The saturation field of the Hubbard model on a chain with four-rings and five sites per cell

Spin-½ electrons move on an infinite one-dimensional lattice with sites A, B, C, D and E in each cell. Each cell's bonds, with the far end's cell offset in brackets, are of three types:
  α: A–E, E–A(1)
  β: B–D, C–D
  γ: D–E, E–D(1)
Coordination numbers are 2 for A, 1 for B and C, and 4 for D and E.

  H = −Σ_bonds t T_ij + Σ_sites (U/2) q_i²,

with T_ij = Σ_σ (c†_iσ c_jσ + h.c.) and q_i = n_i − 1. Here t = 1 and U = 4. There is n = 1 electron per site. A field adds −ω times the total Sᶻ. What is the least ω = ω_c at which the state with all spins up is a ground state?

Bounds are rounded outwards (lower ones down, upper ones up), and Lanczos's values of Δ up; a tiny safety margin can shift even round values. Percentages come from the printed bounds.

A lower bound on ω_c. The polarized state cannot hop, and is an eigenstate of H with energy 0 per site. If one flipped spin changes H by Δ, a dilute gas of them wins for ω < −Δ. Apply −S⁻_A − 2 S⁻_D + 2 S⁻_E, summed over the cells R with phase exp(ikR) at k = 0. Lanczos's recursion from this state has the diagonal elements 0, 4, 13500/3467, ≈4.0444, ≈4.0457 and squared couplings 116/9, 3467/261, ≈8.3493, ≈8.1494. Numbers marked ≈ are rounded from exact fractions, which the later steps use. Two vectors give Δ = 2 − √(4 + 116/9) ≤ −2.1096, and further ones −2.7288, −2.8737 and −2.9091.
A larger basis has every configuration, up to translation, that H reaches in a few steps from a flip within one site. With 143 of them, the lowest Δ is about −2.927 at k = 0, −2.891 at π/6, −2.784 at π/3, −2.614 at π/2, −2.394 at 2π/3, −2.155 at 5π/6 and −2.003 at π. At k = 0 the proved bounds are:
steps | configurations | ω_c is at least
1 | 17 | 2.1536
2 | 39 | 2.7467
3 | 67 | 2.8822
4 | 93 | 2.9149
6 | 143 | 2.9270
9 | 217 | 2.9283
12 | 293 | 2.9284
The flip can also fall apart. A hole at k = 0 changes H by at most −1.0204, and a distant down electron at k = 0 by at most −1.0204, so ω_c ≥ 2.0408, which is no better.

An upper bound. Spread the terms of one cell of H − ωSᶻ over equivalent places in a cluster operator h, or in several (I, II, …). The whole is then a positive sum of symmetric copies of these, so if all spins up is lowest in each, it is an exact ground state. The table has the least ω for which this was proved, with each type of term's total shared equally and with the shares optimized. In equal sharing, each of several clusters counts once for every symmetric copy that it has per cell. The equivalent sites are B ~ C. Sites are named by position, so B1 is site B of cell 1.
row | sites | bonds | equal weights | optimized | excess over 2.9284 | seconds
(a) | B0 D0; A0 E0; D0 E0 | 1β; 1α; 1γ | 6.247 | 4.251 | 45% | <0.1
(b) | A0 D0 E0; B0 C0 D0 | 1α 1γ; 2β | 4.241 | 3.921 | 34% | 0.1
(c) | B0 D0 E0; E0 A1 E1 | 1β 1γ; 2α | 4.506 | 3.984 | 36% | 0.1
(d) | A0 B0 D0 E0 | 1α 1β 1γ | 3.876 | 3.876 | 32% | 0.1
(e) | E0 A1 B1 D1 E1 | 2α 1β 2γ | 3.489 | 3.489 | 19% | 0.2
(f) | E0 A1 B1 C1 D1 E1 | 2α 2β 2γ | 3.463 | 3.463 | 18% | 0.6
(g) | A0 E0 A1 B1 C1 D1 E1 | 3α 2β 2γ | 3.553 | 3.362 | 15% | 2

Row (a), with sites numbered from 1 as listed, has bonds β 12 in I, α 12 in II and γ 12 in III. At ω = 4.26, take
  h on I = −2 T_12 + 4 q_1² − 0.028 q_2² − 8.52 Sᶻ_1 − 1.031 Sᶻ_2.
  h on II = −2 T_12 + 2 q_1² + 0.458 q_2² − 4.26 Sᶻ_1 − 2.13 Sᶻ_2.
  h on III = −2 T_12 + 2.028 q_1² + 1.542 q_2² − 3.229 Sᶻ_1 − 2.13 Sᶻ_2.
All spins up has −4.7755, −3.195 and −2.6795. With Sᶻ lower by ½, 1, 3/2, … the lowest levels exceed that by about 0.003, 0.006, 7.14, 9.55 on I; 0.44, 0.006, 4.01, 6.39 on II; 1.06, 0.005, 3.80, 5.36 on III. So ω_c ≤ 4.26. The table's 4.251 has a separate certificate, not shown, with less rounded coefficients.

Row (b) has bonds α 13, γ 23 in I and β 13 23 in II. At ω = 3.93, take
  h on I = −2 T_13 − 2 T_23 + 2 q_1² + 2.035 q_2² + 2 q_3² − 3.93 Sᶻ_1 − 2.846 Sᶻ_2 − 3.93 Sᶻ_3.
  h on II = −2(T_13 + T_23)/2 + 4(q_1² + q_2²)/2 − 0.035 q_3² − 7.86(Sᶻ_1 + Sᶻ_2)/2 − 1.084 Sᶻ_3.
All spins up has −5.353 and −4.472. The levels exceed that by about 0.99, 0.009, 2.74, 3.33, 8.04, 10.71 on I; 0.002, 0.005, 3.16, 4.25, 7.23, 8.94 on II. So ω_c ≤ 3.93. The table's 3.921 has a separate certificate.

Row (d) has bonds α 14, β 23, γ 34. At ω = 3.88, take
  h = −2 T_14 − 2 T_23 − 2 T_34 + 2 q_1² + 4 q_2² + 2 q_3² + 2 q_4² − 3.88 Sᶻ_1 − 7.76 Sᶻ_2 − 3.88 Sᶻ_3 − 3.88 Sᶻ_4.
All spins up has −9.7. The levels exceed that by about 0.95, 0.005, 2.61, 3.26, 7.80, 10.36, 16.23, 19.40. So ω_c ≤ 3.88. The table's 3.876 has a separate certificate.

Row (e) has bonds α 12 25, β 34, γ 14 45. At ω = 3.49, take
  h = −2(T_12 + T_25)/2 − 2 T_34 − 2(T_14 + T_45)/2 + 2 q_2² + 4 q_3² + 2 q_4² + 2(q_1² + q_5²)/2 − 3.49 Sᶻ_2 − 6.98 Sᶻ_3 − 3.49 Sᶻ_4 − 3.49(Sᶻ_1 + Sᶻ_5)/2.
All spins up has −8.725. The levels exceed that by about 0.51, 0.001, 1.33, 1.52, 3.92, 4.53, 7.60, 9.26, 15.12, 17.45. So ω_c ≤ 3.49. The table's 3.489 has a separate certificate.

Row (g) is best, and equal weights reach only 3.463. Result: 2.9284 ≤ ω_c ≤ 3.362. So no larger complex can lie more than 0.4336 per flip below the best of the trial states. The upper bound comes from row (g), by a separate certificate that is not shown.